TM gap above band 1 of a centred rectangular photonic crystal of square rods, with plane group c2mm

Light in the plane of an infinite crystal obeys −∇²E = (2πν)² εE, for the field perpendicular to the plane, where ν is 1 over the vacuum wavelength. The cell is spanned by perpendicular vectors of lengths 1 and 1.25, with the extra translation (1/2, 1/2). With centres in fractional coordinates, ε = 12 in a square of side 0.26 (parallel to the axes) centred at (0, 0); and ε = 1 elsewhere. Bound max ν₁(k) and min ν₂(k) over the Brillouin zone.

Bounds, including that on |k|, are rounded outwards (lower ones down, upper ones up). So are the percentages that bound gap/midgap, which come from the printed bounds on ν.

Wave vectors are listed in the reciprocal basis, so exp(2πi G·r) is periodic for integers G = (h, j) with h + j even, and |G|² = h² + 0.64j². The squares fill f = 2×0.26²/1.25 ≈ 0.1082 of the cell. So ε has mean 2.190 and Fourier coefficients 11 × f F S, where F is the product of sin x/x at x = π × side × each Cartesian component of G, and S is the mean of exp(−2πi G·r) over the centres. These are the first few, with each entry calculated from unrounded values:

G | G² | F | S | coefficient
(1, 1) | 1.64 | 0.830 | 1 | 0.988
(0, 2) | 2.56 | 0.739 | 1 | 0.879
(2, 0) | 4 | 0.611 | 1 | 0.727
(2, 2) | 6.56 | 0.451 | 1 | 0.537
(1, 3) | 6.76 | 0.421 | 1 | 0.501
(3, 1) | 9.64 | 0.242 | 1 | 0.288
(0, 4) | 10.24 | 0.193 | 1 | 0.229

Write [g] for a function's matrix in the kept plane waves. Ritz's method, with [ε], gives upper bounds. By Cauchy–Schwarz, multiplication by a positive g is at least the operator that is [1/g]⁻¹ on those waves and 0 on the rest. Apply that to g = c − ε, with a constant c > 12. The omitted waves then decouple and see ε = c. So replacing [ε] by c − [1/g]⁻¹ gives lower bounds, so long as each omitted wave has |k + G|² ≥ cν².

For example, at k = (1/2, 1/2) keep the two waves with |k + G|² = 0.41, the next having 1.69. The better standing wave puts 0.1082 + 0.0898 of its square in the squares, so its Ritz value is ν² ≈ 0.41/(0.1980×12 + 0.8020×1), and ν₁ ≤ 0.360. For ν = 0.287, c ≈ 20.52, and the replacement's larger eigenvalue is c − 1/(0.1980×0.11737 + 0.8020×0.051230) ≈ 4.974, at most |k|²/ν² ≈ 4.978. So ν₁ ≥ 0.287 there.

Symmetry and time reversal leave 1/4 of the zone, a quadrilateral with corners Γ = (0, 0), (0, 1), (41/50, 0) and (9/50, 1). There |k| ≤ 0.820, so c = (least omitted |G| − 0.820)²/0.74², rounded down, serves up to ν = 0.74. Where a coarse search puts the edges:

waves | next G² | c | ν₁ at (0, 1) | ν₂ at (1/2, 1/2) | time
17 | 9.64 | 9.53 | ≤ 0.369, no lower bound | ≤ 0.566, no lower bound | 4 ms
41 | 23.04 | 28.9 | [0.3564, 0.3655] | [0.542, 0.556] | 9 ms
131 | 66.56 | 98.3 | [0.3638, 0.3651] | [0.5524, 0.5542] | 37 ms
349 | 179.84 | 289 | [0.36477, 0.36501] | [0.55358, 0.55392] | 0.3 s

With 349 waves, the symmetry points and corners have:

k | vacuum ν² | ν₁ | ν₂
Γ | 0, 41/25 (×4) | [0.000, 0.001] | [0.694, 0.695]
(1/2, 1/2) | 0.41 (×2) | [0.322, 0.324] | [0.553, 0.554]
(0, 1) | 16/25 (×2) | [0.364, 0.366] | [0.629, 0.631]
(41/50, 0) | 0.67 (×3) | [0.361, 0.362] | [0.640, 0.641]

The quadratic form is convex in k. So on a triangle, the top Ritz value in the centre's lowest state is greatest at a corner, and bounds ν₁ from above. Five triangles give ν₁ ≤ 0.4315:

corners | its ν there
Γ, (0, 1), (9/50, 1) | 0.2137, 0.4235, 0.4315
Γ, (41/100, 0), (1/2, 1/2) | 0.0750, 0.2595, 0.3966
Γ, (1/2, 1/2), (9/100, 1/2) | 0.0745, 0.3968, 0.2598
(9/100, 1/2), (1/2, 1/2), (9/50, 1) | 0.2976, 0.3391, 0.4036
(41/100, 0), (41/50, 0), (1/2, 1/2) | 0.2958, 0.4017, 0.3403

For ν₂, take the lower-bound form, replace it by its tangent in k at the centre, and add a large penalty, of rank one, on its own lowest state there. The least eigenvalue is then at most ν₂², and concave in k, so it's least at a corner. Five triangles give ν₂ ≥ 0.4852, as the worst cell keeps the better bound that the same test gave on a larger cell, from which it was cut:

corners | its ν there | bound kept from a larger cell
Γ, (0, 1), (9/100, 1/2) | 0.5965, 0.5208, 0.6261 | –
Γ, (1/2, 1/2), (9/100, 1/2) | 0.6342, 0.4486, 0.6158 | 0.4852 on Γ, (1/2, 1/2), (9/50, 1)
Γ, (41/50, 0), (1/2, 1/2) | 0.5472, 0.5644, 0.4852 | –
(9/100, 1/2), (0, 1), (9/50, 1) | 0.5615, 0.6125, 0.6231 | –
(9/100, 1/2), (1/2, 1/2), (9/50, 1) | 0.5889, 0.4991, 0.5937 | –

Now bisect the worst cell repeatedly, each half keeping its parent's bound if that is better.

triangles | max ν₁ ≤ | min ν₂ ≥ | gap/midgap ≥ | time
2 + 2 | 0.4721 | 0.4594 | not proved | 0.2 s
5 + 5 | 0.4315 | 0.4852 | 11.7% | 0.6 s
20 + 20 | 0.3737 | 0.5398 | 36.3% | 2.1 s
80 + 80 | 0.3651 | 0.5535 | 41.0% | 8.4 s

So 0.3651 < ν < 0.5535 has no TM mode. Conversely ν₁ ≥ 0.36477 at (0, 1) and ν₂ ≤ 0.55392 at (1/2, 1/2), which encloses both edges and limits the ratio to 41.2%. Before rounding, the cutoff's uncertainty in those two levels makes up 97% of the enclosures' combined width. Those two Ritz states hold 91% and 39% of their electric energy where ε = 12.

TE modes fill this gap: band 1 runs from 0 at Γ to above 0.666 at (0, 1).

With 143 waves and other sizes:

side | max ν₁ | min ν₂
0.23 | [0.389, 0.392] | [0.583, 0.586]
0.25 | [0.371, 0.374] | [0.562, 0.565]
0.27 | [0.356, 0.358] | [0.540, 0.543]
0.29 | [0.342, 0.344] | [0.517, 0.520]

Raising ε anywhere lowers every frequency, so 0.392 < ν < 0.517 stays free of TM modes even if each side errs independently by up to 0.03.